Ising model on the ruby lattice, with J₁, J₂, J₄ and Y

The infinite ruby lattice has sites (−1,−1), (2,−1), (1,1), (3,1), (−1,2), (1,3), repeated with periods (5,0) and (0,5), with metric R² = x² + xy + y². Each site has a spin σ = ±1, and H = Σ J σᵢσⱼ + Σ Y σᵢσⱼσₖσₗ, counting each pair once, with couplings labelled by symmetry class. Y acts on every image of the 4-site cluster (2,−1), (1,1), (3,1), (1,3) (2 per site).

class | R² | example | pairs per site
1 | 3 | (2,−1) to (1,1) | 1
2 | 4 | (1,1) to (3,1) | 1
4 | 9 | (−2,1) to (1,1) | 1

Bound the ground-state energy per site, E₀, for (J₁, J₂, J₄, Y) = (3, −1, 1, −1), (5, −1, 4, 1), (6, −5, 6, −3) and (−8, −7, 9, −3).

With spatial averages C = ⟨σᵢσⱼ⟩ and U = ⟨σᵢσⱼσₖσₗ⟩, the energy per site is E = J₁C₁ + J₂C₂ + J₄C₄ + 2YU. An inequality that holds in every state of a small cluster can be averaged over all the cluster's symmetry images. That makes it a linear constraint on these moments in any configuration, periodic or not. Below, a, b, c, … are the values on a cluster's sites, in order, and brackets give the classes of their pairs. Each step adds a constraint that the last optimum violates, and minimizes E again. The steps were picked from a wider search, with the final certificate known.

For (3, −1, 1, −1), E = 3C₁ − C₂ + C₄ − 2U. Term by term, E ≥ −7 at the moments (C₁, C₂, C₄, U) = (−1, 1, −1, 1).
On the triangle a (−2,1), b (1,1), c (−1,2) [ac, bc in class 1; ab in 4], ⟨(a+b+c)²⟩ = 3 + 4C₁ + 2C₄ ≥ 1, as the sum is odd, so L₁ = 1 + 2C₁ + C₄ ≥ 0. It was −2 at the last optimum; now linear programming gives E ≥ −5 at (−1, 1, 1, 1).
On the 4-site cluster a (2,−1), b (1,1), c (3,1), d (1,3), add these lines, whose means follow the arrows:
  ab → C₁
  −cd → −C₂
  −abcd → −U
Over 2⁴ states the least sum is −1, so L₂ = 1 + C₁ − C₂ − U ≥ 0. It was −2; now E ≥ −3 at (−1, −1, 1, 1).
On (1,1), (3,1), (1,3) [all pairs in class 2], (a+b+c)² ≥ 1 gives L₃ = 1 + 3C₂ ≥ 0. It was −2, but (−1/3, −1/3, −1/3, 1) still reaches −3.
On a (2,−1), b (1,1), c (3,1), d (−1,2), e (1,3), add:
  ad → C₄
  −(abce + bcde) → −2U
Over 2⁵ states the least sum is −1, so L₄ = 1 + C₄ − 2U ≥ 0. It was −4/3; now E ≥ −8/3 at (−2/3, −1/3, 1/3, 2/3).
On a (2,−1), b (4,−1), c (1,1), d (3,1), e (1,3), add:
  ab → C₂
  −(acde + bcde) → −2U
Over 2⁵ states the least sum is −1, so L₅ = 1 + C₂ − 2U ≥ 0. It was −2/3; now E ≥ −5/2 at (−1/2, 0, 0, 1/2).
The certificate is E + 5/2 = (7/8)L₁ + (5/4)L₂ + (1/8)L₄ + (1/4)L₅, in which no term is negative. From above, a search of periodic cells suggests σ = −1 only at (6,−2), (2,−1), (−2,1), (1,1), (3,1), (4,2), (1,3), (6,3), (−1,4), (1,6), (3,6), (6,6), with periods (10,0), (0,10) (24-site cell). Per cell 18 of 24, 12 of 24 and 12 of 24 pairs are antiparallel, which matches the optimum, so E₀ = −5/2.
Relative to the ordering energy (a uniformly random configuration’s energy minus this one’s), 5/2, the gap went 180%, 100%, 20%, 20%, 6.7%, 0, and dropping one constraint reopens it to 60% (L₁), 100% (L₂), 6.7% (L₄) or 6.7% (L₅). For general couplings the multipliers are (3J₁ + 2J₂ + 2J₄ + 2Y)/8 on L₁, (J₁ − 2J₂ − 2J₄ − 2Y)/4 on L₂, (6J₄ − 3J₁ − 2J₂ − 2Y)/8 on L₄ and (J₁ + 2J₂ − 2J₄ − 2Y)/4 on L₅. Varying J₂ alone, the proof holds for −3/2 ≤ J₂ ≤ −1/2. Below −3/2 the structure is beaten by σ = +1 only where 2x − y ≡ 1, 9 mod 10 (12-site cell), with moments (−1/3, 1/3, −1/3, 1/3). Above −1/2 it is beaten by σ = −1 only where y ≡ 1, 4, 7, 8 mod 10 (12-site cell), with moments (−1, −1/3, 1, 1/3).

For (5, −1, 4, 1), E = 5C₁ − C₂ + 4C₄ + 2U. With L₁ to L₅, E ≥ −7 at (0, 1, −1, −1).
On (1,−2), (−2,1), (1,1) [all pairs in class 4], (a+b+c)² ≥ 1 gives L₆ = 1 + 3C₄ ≥ 0. It was −2; now E ≥ −6 at (−1/3, 1, −1/3, −1).
On the sites of L₂, add:
  −ab → −C₁
  −cd → −C₂
  abcd → U
Over 2⁴ states the least sum is −1, so L₇ = 1 − C₁ − C₂ + U ≥ 0. It was −2/3; now E ≥ −16/3 at (−1/3, 1/3, −1/3, −1).
On the sites of L₄, add:
  ad → C₄
  abce + bcde → 2U
Over 2⁵ states the least sum is −1, so L₈ = 1 + C₄ + 2U ≥ 0. It was −4/3; now E ≥ −14/3 at (−1/3, 1, −1/3, −1/3).
The certificate is E + 14/3 = (5/2)L₁ + (1/6)L₆ + L₈ + (1 − C₂). Take σ = −1 only where y ≡ 0 mod 2 (12-site cell). Per cell 8 of 12, 0 of 12 and 8 of 12 pairs are antiparallel, which matches the optimum, so E₀ = −14/3.
Relative to the ordering energy, 14/3, the gap went 50%, 29%, 14%, 0, and dropping one constraint reopens it to 57% (L₁), 7.1% (L₆) or 14% (L₈). The simpler choice of σ = −1 only where x ≡ 2, 4 mod 5 (6-site cell) has moments (−1, 1, 1, −1), so the certificate's nonzero term is L₆ = 4, and it lies (1/6)·4 = 2/3 above the lower bound.

For (6, −5, 6, −3), E = 6C₁ − 5C₂ + 6C₄ − 6U. With L₁ to L₈, E ≥ −23/3 at (−1/3, 1/3, −1/3, 1/3).
The certificate is E + 23/3 = (1/2)L₁ + 5L₂ + (1/2)L₄ + (5/3)L₆. Take σ = +1 only where 2x − y ≡ 1, 9 mod 10 (12-site cell). Per cell 8 of 12, 4 of 12 and 8 of 12 pairs are antiparallel, which matches the optimum, so E₀ = −23/3.
Relative to the ordering energy, 23/3, dropping one constraint reopens the gap to 8.7% (L₁), 43% (L₂), 2.9% (L₄) or 43% (L₆). As C₁ = −1/3 + (1/2)L₁ − (1/6)L₆, any configuration within ε of E₀ has −1/3 − (1/10)ε ≤ C₁ ≤ −1/3 + ε.

For (−8, −7, 9, −3), E = −8C₁ − 7C₂ + 9C₄ − 6U. With L₁ to L₈, E ≥ −46/3 at (1, 1/3, −1/3, 1/3).
On the sites of L₁, (a+b−c)² ≥ 1 gives L₉ = 1 − 2C₁ + C₄ ≥ 0. It was −4/3; now E ≥ −44/3 at (1/3, 1, −1/3, 1/3).
The certificate is E + 44/3 = 3L₄ + (2/3)L₆ + 4L₉ + 7(1 − C₂). Take σ = −1 only where y ≡ 1, 2, 3, 4 mod 10 (12-site cell). Per cell 4 of 12, 0 of 12 and 8 of 12 pairs are antiparallel, which matches the optimum, so E₀ = −44/3.
Relative to the ordering energy, 44/3, the gap went 4.5%, 0, and dropping one constraint reopens it to 9.1% (L₆) or 4.5% (L₉). Dropping just L₄ costs nothing. For general couplings the multipliers are −Y on L₄, (J₁ + 2J₄ + 2Y)/6 on L₆, −J₁/2 on L₉ and −J₂ on (1 − C₂). Varying J₂ alone, the proof holds for J₂ ≤ 0. Above 0 the structure is beaten by σ = −1 only where y ≡ 3, 4 mod 5 (6-site cell), with moments (1/3, −1/3, −1/3, 1/3).

The searches whose results were kept took 0.08 s, with candidate clusters and inequalities already listed.